Band bottom of a rectangular array of dots and antidots with plane group p2mm

A particle in the infinite continuum has H = −∇²/(4π²) + V. The cell is spanned by perpendicular vectors of lengths 1 and 1.5. With centres in fractional coordinates, V = 12 in a disc of radius 0.22 centred at (1/2, 1/2); V = −12 in discs of radius 0.17 centred at (1/4, 1/4), (1/4, 3/4), (3/4, 1/4) and (3/4, 3/4); and V = 0 elsewhere. Bound its least energy E₀.

Bounds are rounded outwards (lower ones down, upper ones up), and each term in a sum's upper bound is rounded up. Percentage widths come from the printed numbers.

The discs fill f = π×0.22²/1.5 ≈ 0.1014 and 4×π×0.17²/1.5 ≈ 0.24211 of the cell. So ⟨V⟩ ≈ −1.689, its variance is σ² ≈ 46.61, and −12 ≤ E₀ ≤ −1.68. Wave vectors are listed in the reciprocal basis, so exp(2πi G·r) is periodic for integers G = (h, j), and |G|² = h² + (4/9)j². The ground state is periodic, and every wave but the constant has kinetic energy t = |G|² ≥ 4/9. Temple's bound fails, since 4/9 − 12 doesn't exceed ⟨V⟩. Capping all those t at 4/9 lowers H to 4/9 + V minus 4/9 times the projector on the constant. So E is a lower bound if 4/9 + V − E is positive, with harmonic mean at least 4/9. At E = −11.67 that mean is 1/(0.1014/(4/9 + 23.67) + 0.24211/(4/9 − 0.33) + 0.65649/(4/9 + 11.67)) ≈ 0.460.

The Fourier coefficients are V(G) = Σ V f F S, where F = 2J₁(x)/x at x = 2π|G| × radius, and S is the mean of exp(−2πi G·r) over the centres. Let w sum |V(G)|² over a set of equivalent G, so that by Parseval the w total σ². Off the constant, H ≥ t − 12, so by the Schur complement any E below −104/9 with Σ w/(t − 12 − E) ≤ ⟨V⟩ − E is a lower bound. Try E = −13.56, with F and w calculated from unrounded values:

G | count | t | x | F | S | w | w/(t + 1.56) ≤
(0, 1) | 2 | 4/9 | 0.92, 0.71 | 0.898, 0.938 | −1, 0 | 2.384 | 1.190
(1, 0) | 2 | 1 | 1.38, 1.07 | 0.779, 0.864 | −1, 0 | 1.798 | 0.703
(1, 1) | 4 | 13/9 | 1.66, 1.28 | 0.692, 0.808 | 1, 0 | 2.838 | 0.945
(0, 2) | 2 | 16/9 | 1.84, 1.42 | 0.631, 0.767 | 1, −1 | 17.96 | 5.381
(1, 2) | 4 | 25/9 | 2.30, 1.78 | 0.468, 0.653 | −1, 0 | 1.2968 | 0.299
(2, 0) | 2 | 4 | 2.76, 2.14 | 0.305, 0.528 | 1, −1 | 7.262 | 1.307
(0, 3) | 2 | 4 | 2.76, 2.14 | 0.305, 0.528 | −1, 0 | 0.275 | 0.050
(2, 1) | 4 | 40/9 | 2.91, 2.25 | 0.254, 0.487 | −1, 0 | 0.382 | 0.064

The remaining 12.414, or 27% of σ², has t ≥ 5 and adds at most 1.893. The total, 11.832, is under ⟨V⟩ − E ≥ 11.871, so E₀ ≥ −13.56, which is worse than −11.67, and even than min V.

Now keep all waves below t = Λ, and write [g] for a function's matrix in them. Schur's bound subtracts ([V²] − [V]²)/(Λ − 12 − E) from [V]. Capping the kinetic energy at Λ replaces [V] by [1/(Λ + V − E)]⁻¹ − Λ + E, since a positive g is at least [1/g]⁻¹. Either way, E is a lower bound if t plus that matrix has no eigenvalue below E.

waves | Λ | Ritz (upper) | Schur | capped | width/(⟨V⟩ − E₀) | time
1 | 4/9 | −1.68 | −15.05 | −11.67 | 138% | 3 ms
9 | 16/9 | −6.07 | −14.75 | −10.83 | 66% | 4 ms
27 | 52/9 | −8.25 | −12.47 | −9.50 | 17% | 8 ms
65 | 136/9 | −8.87 | −9.29 | −9.12 | 3.4% | 15 ms
199 | 388/9 | −8.934 | −9.001 | −8.989 | 0.76% | 67 ms
599 | 128 | −8.946 | −8.960 | −8.959 | 0.18% | 0.7 s

So −8.959 ≤ E₀ ≤ −8.946. The table's percentages take ⟨V⟩ − E₀ as 7.257. From 65 waves on, the width falls about as Λ^−1.4. The Ritz state has kinetic energy 2.3, and 0.027% and 93% of its weight in the two sets of discs, which fill 10% and 24%.

Second-order perturbation theory has Σw/t ≈ 5.364 + 1.798 + 1.965 + 10.103 + 0.467 + 1.816 + 0.069 + 0.086, plus at most 2.483. Its energy, in [−25.84, −23.35], is provably too low.

At other strengths:

V scaled by | ⟨V⟩ | capped, one wave | E₀ from 199 waves
−1 | 1.69 | −11.61 | [−9.966, −9.933]
0.25 | −0.42 | −2.68 | [−1.296, −1.288]
1 | −1.69 | −11.67 | [−8.989, −8.934]
4 | −6.76 | −47.67 | [−44.24, −44.00]